Dicke model of 4 + 4 qubits

Qubits with Pauli matrices X, Y, Z form groups of N = 4 and 4, and Σₛ sums over group s. They couple to an untruncated mode through q = a + a† and yₛ = ΣₛXᵢ/√Nₛ. In units of a's quantum,
H = a†a + 0.125Σ₁Zᵢ + Σ₂Zᵢ + 0.2qy₁ + 0.3qy₂.
Enclose the ground energy E over all spin sectors, and ⟨q²⟩.

Bounds and percentage ranges are rounded outwards (lower ends down, upper ends up), and product states' energies are rounded up. Gaps and percentage errors come from the printed numbers.

With |A|² = A†A, a†a = |a − a†|²/4 + q²/4 − 1/2, so the commuting coordinates x = (q, y₁, y₂) have the potential xᵀKx/4, with K = [1, 0.4, 0.6; 0.4, 0, 0; 0.6, 0, 0]. The qubits' splittings are Δ = 0.25, 2. If each group were an oscillator (Holstein–Primakoff), the squared frequencies would be the eigenvalues of diag(1, 0.25, 2)(K + diag(0, 0.25, 2)), so z³ − 5.0625z² + 3.5525z − 0.045 = 0 and z ≈ 0.0129, 0.826, 4.22. The unrounded roots estimate E as (Σ√z − 3.25)/2 − 4.5 ≈ −4.58627. A product state with ⟨X⟩ = 0, 0, and each mode in its best Gaussian state, gives E ≤ −4.50000. Ritz's method on 775 permutation-symmetric states about it gives E ≤ −4.57772, a gain of C ≈ 0.0777.

From below, subtract |A|²/4 for one operator A on each mode and each qubit, as if the ground state were a Gaussian in x.
For a: A = (a − a†) + 0.94q + 0.37y₁ + 0.21y₂. Its commutator leaves (0.94 − 1)/2 = −0.03.
For a qubit of group 1: A = −icY + 0.55(X − y₁/√4) + (0.17q + 0.4y₁ − 0.02y₂)/√4. Its own X has the weight 0.55 + (0.4 − 0.55)/4 = 0.5125, so c = 0.25/0.5125 ≈ 0.487805 makes the commutator supply 0.125Z. In the sum over the group, Σ(X − y/√N)² = N − y² and its cross terms cancel, so the group costs 4(c² + 0.55²)/4 ≤ 0.54046.
For a qubit of group 2: A = −icY + 1.43(X − y₂/√4) + (0.29q − 0.05y₁ + 1.41y₂)/√4. Its own X has the weight 1.43 + (1.41 − 1.43)/4 = 1.425, so c = 2/1.425 ≈ 1.403509, and the cost is 4(c² + 1.43²)/4 ≤ 4.01474.
Let W's rows be the linear forms in x that end each A. What is left of K is
K + diag(0, 0.55², 1.43²) − WᵀW = [0.0034, −0.0013, −0.0029; −0.0013, 0.0031, 0.0008; −0.0029, 0.0008, 0.0123].
That is positive semidefinite, with the nonzero pivots 0.0034, 0.0026, 0.0098, so E ≥ −0.03 − 0.54046 − 4.01474 = −4.5852.

With more digits, and with parts of W left out:
restriction | lower bound | gap/C | time
no x in the mode's A (adiabatic) | −5.001 | 5.4 | 20 ms
W diagonal | −5.170 | 7.6 | 20 ms
no q in the qubits' A | −4.650 | 0.93 | 10 ms
no y in the mode's A | −4.727 | 1.9 | 10 ms
no restriction | −4.57867 | 0.012 | 10 ms
The oscillator estimate is too low by 9.7% to 12% of C.

Re-optimized squares give H + 0.01q² ≥ −4.56537 and H − 0.01q² ≥ −4.59256. Subtracting E ≤ −4.57772 and dividing shows 1.235 ≤ ⟨q²⟩ ≤ 1.484 in the ground state, where a's vacuum has 1.

With one thing changed, and C taken afresh in each row:
change | product state's ⟨X⟩ | its energy | oscillator estimate | E | gap/C
mode–qubit couplings × 0.25 | 0, 0 | −4.5000000 | −4.5039257 | [−4.5039198, −4.5039186] | 3.1e-4
× 0.5 | 0, 0 | −4.500000 | −4.516380 | [−4.516257, −4.516239] | 0.0011
× 0.75 | 0, 0 | −4.50000 | −4.54014 | [−4.53918, −4.53904] | 0.0036
× 1.5 | 0.902, 0.364 | −4.696 | unstable | [−4.829, −4.798] | 0.30
× 2 | 0.982, 0.698 | −5.593 | unstable | [−5.719, −5.653] | 1.1
each N × 4 | 0, 0 | −18.00000 | −18.08627 | [−18.08364, −18.08304] | 0.0072
each N × 20 | 0, 0 | −90.00000 | −90.08627 | [−90.08568, −90.08547] | 0.0025